Valence bonds for a Heisenberg magnet on a graph of six sites and six bonds

Site i has spin sᵢ and spin vector Sᵢ (ħ = 1). Enclose the lowest level E₀ of total spin 0, for
  (a) H = S₁·S₂ + S₂·S₃ + S₃·S₄ + S₄·S₅ + S₄·S₆ + S₅·S₆, with all spins 1/2
  (b) H = 2S₁·S₂ + 4S₂·S₃ + 2S₃·S₄ + S₄·S₅ + 4S₄·S₆ + S₅·S₆, with all spins 1/2
  (c) H = 3S₁·S₂ + 2S₂·S₃ + S₃·S₄ + 2S₄·S₅ + 2S₄·S₆ + 2S₅·S₆, with all spins 1/2
  (d) H = 2S₁·S₂ + S₂·S₃ + 3S₃·S₄ + 3S₄·S₅ + 3S₄·S₆ + 3S₅·S₆, with all spins 1/2

Bounds, including those on percentages, are rounded outwards (lower ones down, upper ones up). Percentages come from the rounded numbers as printed.

(a) Let (i j) be the singlet ↑ᵢ↓ⱼ − ↓ᵢ↑ⱼ. A basis is a = (1 2)(3 4)(5 6), b = (1 6)(2 3)(4 5), c = (1 2)(3 6)(4 5), d = (1 4)(2 3)(5 6), e = (1 6)(2 5)(3 4). The operator Tᵢⱼ = ½ − 2Sᵢ·Sⱼ is 1 minus the swap, and crossed bonds reduce by (1 3)(2 4) = (1 2)(3 4) + (1 4)(2 3). It turns a, b, c, d, e into
  T₁₂: 2a, −c, 2c, −a, −a
  T₂₃: −d, 2b, −b, 2d, −b
  T₃₄: 2a, −e, −a, −a, 2e
  T₄₅: −c, 2b, 2c, −b, −b
  T₄₆: a + c, b + d, a + c, b + d, −a − b − c − d
  T₅₆: 2a, −d, −a, 2d, −a
Here H = 3/2 + K/2 with K = −T₁₂ − T₂₃ − T₃₄ − T₄₅ − T₄₆ − T₅₆, and
  Ka = −7a + d
  Kb = −5b + c + e
  Kc = a + b − 5c
  Kd = 2a − 5d
  Ke = 3a + 3b + c + d − 2e

The characteristic polynomial is x⁵ + 24x⁴ + 218x³ + 920x² + 1737x + 1056 = (x² + 12x + 33)(x³ + 12x² + 41x + 32). At x = −7 − u, x³ + 12x² + 41x + 32 is −(u³ + 9u² + 20u + 10), which has no zero for u ≥ 0. The lowest root is −6 − √3 ≈ −7.7321. Hence E₀ = −3/2 − √3/2 ≈ −2.3660. The best single pairing, (1 2)(3 4)(5 6), has −9/4, so resonance supplies about 4.9% of E₀.

(b) Here H = 7/2 + K/2 with K = −2T₁₂ − 4T₂₃ − 2T₃₄ − T₄₅ − 4T₄₆ − T₅₆, and
  Ka = −14a − 3c + 4d
  Kb = −14b + 2c − 3d + 2e
  Kc = −a + 4b − 10c
  Kd = 4a − 3b − 14d
  Ke = 7a + 9b + 4c + 4d − 4e

The characteristic polynomial is x⁵ + 56x⁴ + 1162x³ + 10912x² + 44425x + 57288. At x = −19.74 − u, it is −(u⁵ + 42.7u⁴ + 636.916u³ + 3893.71…u² + 8188.07…u + 8.49…), and at x = −19.73 it has the other sign, about 73.00. So the lowest root lies between −19.74 and −19.73. Hence −6.37 ≤ E₀ ≤ −6.365. The best single pairing, (1 5)(2 3)(4 6), has −6, so resonance supplies between 5.7% and 5.9% of E₀.

(c) Here H = 3 + K/2 with K = −3T₁₂ − 2T₂₃ − T₃₄ − 2T₄₅ − 2T₄₆ − 2T₅₆, and
  Ka = −14a + 2d
  Kb = −10b + 3c + e
  Kc = a + 2b − 12c
  Kd = 4a − 10d
  Ke = 7a + 6b + 2c + 2d − 2e

The characteristic polynomial is x⁵ + 48x⁴ + 860x³ + 6968x² + 23712x + 20064 = (x² + 24x + 132)(x³ + 24x² + 152x + 152). At x = −14 − u, x³ + 24x² + 152x + 152 is −(u³ + 18u² + 68u + 16). The lowest root is −12 − 2√3 ≈ −15.4641. Hence E₀ = −3 − √3 ≈ −4.7321. The best single pairing, (1 2)(3 4)(5 6), has −9/2, so resonance supplies about 4.9% of E₀.

(d) Here H = 15/4 + K/2 with K = −2T₁₂ − T₂₃ − 3T₃₄ − 3T₄₅ − 3T₄₆ − 3T₅₆, and
  Ka = −19a + d
  Kb = −11b + 2c + 3e
  Kc = 3a + b − 13c
  Kd = 5a − 11d
  Ke = 8a + 7b + 3c + 3d − 6e

The characteristic polynomial is x⁵ + 60x⁴ + 1368x³ + 14604x² + 70776x + 115056 = (x² + 30x + 204)(x³ + 30x² + 264x + 564). At x = −15 − u, x³ + 30x² + 264x + 564 is −(u³ + 15u² + 39u + 21). The lowest root is −15 − √21 ≈ −19.5826. Hence E₀ = −15/4 − √21/2 ≈ −6.0413. The best single pairing, (1 2)(3 4)(5 6), has −6, so resonance supplies about 0.68% of E₀.